Is there a gap in a qutrit chain with the moves 01 ↔ 10 and 02 ↔ 11?

Each site of an infinite chain has the states |0⟩, |1⟩, |2⟩, and H = Σhᵢ, where hᵢ acts on 2 consecutive sites as P₁ + P₂ + 2P₃, with orthogonal projectors on
P₁: |01⟩ − 2|10⟩
P₂: |02⟩ − 3|11⟩
P₃: the span of |20⟩, |21⟩, |22⟩
Bound Δ, the infimum of the positive spectrum over all finite defects and domain walls between zero-energy states.

All bounds are rounded outwards (lower ones down, upper ones up). The percentage after “at least” comes from the printed bounds, and is rounded down.

The moves conserve the count N(1) + 2N(2). Up to period 3, the repeating pattern on which no term acts is 0.

Upper bounds. H maps a finite defect in such patterns only to other shapes and positions of it, and any positive level among these is at least Δ (z is the Bloch phase per step, tried at ±1). A search of hundreds of defects for low levels gave this example:
- …000 1 000… only hops, in steps of 1. On it 5H = 5 − 2z − 2z⁻¹. At z = 1 this is 1/5.

On 3 sites, h₁+h₂ splits the strings on which it acts into connected classes:
001 010 100: [[1,−2,0], [−2,5,−2], [0,−2,4]]/5, eigenvalues 0, 3/5, 7/5
002 011 020 101 110: [[1,−3,0,0,0], [−3,11,0,−4,0], [0,0,21,0,−3], [0,−4,0,10,−4], [0,0,−3,−4,17]]/10, characteristic polynomial 1250x⁵ − 7500x⁴ + 15925x³ − 13950x² + 4122x − 9, eigenvalues 0.00220, 0.607, 1.34, 1.76, …
012 021 102 111: [[2,0,−4,0], [0,21,0,−3], [−4,0,9,−3], [0,−3,−3,18]]/10, characteristic polynomial 500x⁴ − 2500x³ + 3955x² − 1965x + 18, eigenvalues 0.00933, 0.982, 1.70, 2.31
022 112: [[21,−3], [−3,9]]/10, characteristic polynomial 5x² − 15x + 9, eigenvalues (15 − 3√5)/10, (15 + 3√5)/10
120 (and 4 more with this spectrum): 2
201 210 (and 1 more with this spectrum): [[11,−2], [−2,14]]/5, eigenvalues 2, 3
220 (and 2 more with this spectrum): 4

Lower bounds. Let εₘ be the least nonzero level of m consecutive terms with open ends. Terms more than 1 apart commute, so their products are ≥ 0, and ‖h‖ ≤ 2. Squaring the block and adding its translates, as Knabe did, then gives Δ ≥ (mεₘ − 2)/(m − 1), which no length below makes positive. A semidefinite program also finds a γ for which H² − γH splits into positive m-term pieces and positive distant products, so Δ ≥ γ.
m | largest matrix | εₘ ≥ | in the class of | unknowns in the program | γ | seconds
2 | 5 | 0.00219 | 002 | 5 | fails (≈ −0.95) | 0.03
3 | 12 | 0.00235 | 0002 | 45 | 0.199999 | 0.1
4 | 30 | 0.00236 | 00002 | – | not run | 0.05
5 | 76 | 0.00236 | 000002 | – | not run | 0.1
6 | 196 | 0.00236 | 0000002 | – | not run | 0.3

A short certificate, checked exactly, is M = (5/6){h₁,h₂} + (1/6){h₂,h₃} + {h₁,h₃} + ΣᵢΣ_P aᵢ(P) g(P) Pᵢ ≥ 0, where h = Σg(P) P:
projector | g | a₁, a₂, a₃ | g − Σa
P₁ | 1 | 1/3, 2/5, 1/15 | 1/5
P₂ | 1 | −1/4, 2/3, 23/60 | 1/5
P₃ | 2 | 1/2, 2/3, 19/30 | 1/5
The anticommutators have total weight 1 at each distance up to 2, as in H², and farther terms commute and have products ≥ 0. So the translates of M add up to at most H² − (1/5)H, and Δ ≥ 1/5. On the tightest classes of connected states on which a term acts, M is
0001 0010 0100 1000: [[1,−3,2,0], [−3,14,−21,10], [2,−21,49,−30], [0,10,−30,20]]/75, characteristic polynomial x²(225x² − 252x + 23), eigenvalues 0 (×2), (42 − √1189)/75, (42 + √1189)/75
the 9 strings connected to 0002: eigenvalues 0.0000591, 0.00762, 0.289, 0.479, …
the 12 strings connected to 0012: eigenvalues 0.00283, 0.0186, 0.584, 0.922, …
the 9 strings connected to 0022: eigenvalues 0.00197, 0.706, 1.18, 1.27, …

The certificate meets the defect's level, so Δ = 1/5 exactly. The level ε₆ ≤ 0.00237, with ≈0, ≈0, <1, 3, 53, 44% of its energy on successive terms, lies at least 98% below Δ: the ends put it inside the bulk gap.